Delsarte–Yudin and Cohn–Woo three-point bounds for 10 axes on ℝP⁷ with the Coulomb repulsion 1/r

N = 10 undirected axes in ℝ⁸ act as classical particles. Two at an angle θ have the distance r = sin θ. The energy E sums 1/r over all 45 pairs, and E₀ is its minimum.

Bounds are rounded outwards (lower ones down, upper ones up). The percentages that pairs and triples leave or close come from the printed bounds.

With t = cos²θ, a pair has f(t) = 1/(1 − t)^(1/2). The zonal polynomials of ℝP⁷ are P₁ = (8t − 1)/7, P₂ = (40t² − 20t + 1)/21, P₃ = (896t³ − 840t² + 180t − 5)/231, P₄ = (3840t⁴ − 5376t³ + 2240t² − 280t + 5)/429, … By the addition theorem, each structure factor S_k = 1 + (1/5) Σ_pairs P_k(t) is a sum of squares. For h = Σ c_k P_k,
E = 50 c₀ − 5 h(1) + Σ_pairs (f − h) + 5 Σ_(k≥1) c_k S_k,
so E₀ ≥ 50 c₀ − 5 h(1) if h ≤ f and c₁, c₂, … ≥ 0.

Where should h touch f? The uniform moments are ⟨t^j⟩ = 1/8, 3/80, … If S₁ to S_m vanished, a particle's 9 partners would have Σ t^j = 10⟨t^j⟩ − 1 = 1/4, −5/8, … up to j = m. Rule m, the Gauss or Radau quadrature for these sums, puts w partners at each root t of a polynomial. As f's derivatives are nonnegative, its Hermite interpolant there is an h ≤ f. Each has c_k ≥ 0, and proves E₀ ≥ 5 Σ w f. The last column is the rule's own 1 + Σ w P_(m+1)(t), which no real configuration can make negative. All entries are calculated from the unrounded t and w.
m | polynomial | t (w) | f(t) | lower bound | S_(m+1)
1 | 36t − 1 | 1/36 (9) | 1.014 | 45.63832 | 1.2
At m = 2, the rule has a root outside (0, 1). Rule 1 has S₃ = 0.98, S₄ = 0.98, S₅ = 1.0, S₆ = 0.97, S₇ = 1.0, and nothing negative up to k = 12, so by duality those degrees add nothing.

The tangent at t = 0.03 is, to 6 decimals,
h = 1.015346 + 0.523374(t − 0.03)
= 0.999645 + 0.523374t
= 1.065067 + 0.457953 P₁.
Here f − h = (t − 0.03)² f⁽²⁾(ξ)/2 ≥ 0, h(1) = 1.52302 and E₀ ≥ 45.6382.

Rule 1 needs equiangular axes with Σ_z (x·z)(z·y) = (5/4) x·y. Among the 8 triangles on a pair, positive minus negative products of cosines would number (−3/4)/√t = −4.5, so 1.75 would be positive, which isn't an integer. About one particle, each of its partners would see others at azimuthal cosines 0.143 (×1.75), −0.2 (×6.25), so (from the unrounded values) their structure factors on S⁶ would start 0, 0, 1.43, 1.2, 0.78, 1.

For three distinct particles x, y, z let u = x·y, v = x·z, p = y·z − uv and q = (1 − u²)(1 − v²). The zonal polynomials of the azimuths about x become Q₀ = 1, Q₁ = p, Q₂ = (7p² − q)/6, Q₃ = (3p³ − pq)/2, Q₄ = (33p⁴ − 18p²q + q²)/16, Q₅ = (143p⁵ − 110p³q + 15pq²)/48, … Averaged over triples, for i, j of the parity of k, M_k[i, j] = 8⟨u^i v^j Q_k⟩ + ⟨u^(i+j) (1 − u²)^k⟩ is positive semidefinite, by the same addition theorem, and the Gram determinant requires q ≥ p². A semidefinite program adds this up to total degree D, and interval arithmetic verifies its bound (D = 20 lost precision and is left out).
D | moments | nearest shells t (w) with w > 0.06, uncertified | lower bound | seconds
8 | 14 | 0.03 (9) | no gain | 0.1
12 | 33 | 0.03 (9) | no gain | 0.7
16 | 63 | 0.03 (9) | no gain | 1.1

The best of 1000 numerical descents has, numerically, 3 kinds of site (6 + 2 + 2). Its pairs lie at t = 0.00076 (×6), 0.01446 (×12), 0.02208 (×9), 0.03395 (×1), 0.03607 (×6), 0.05206 (×4), 0.05902 (×1), 0.05940 (×6), where f = 1.000, 1.007, 1.011, 1.017, 1.019, 1.027, 1.031, 1.031 (at the unrounded t). Its verified energy gives 45.63832 ≤ E₀ ≤ 45.64553. Random positions average 48.892, so the correlation energy (the amount that the upper bound saves) is 3.246. Pairs alone leave 0.22% of the correlation energy. Triples close 0% of that at D = 8, 0% at D = 12 and 0% at D = 16, leaving 0.22%.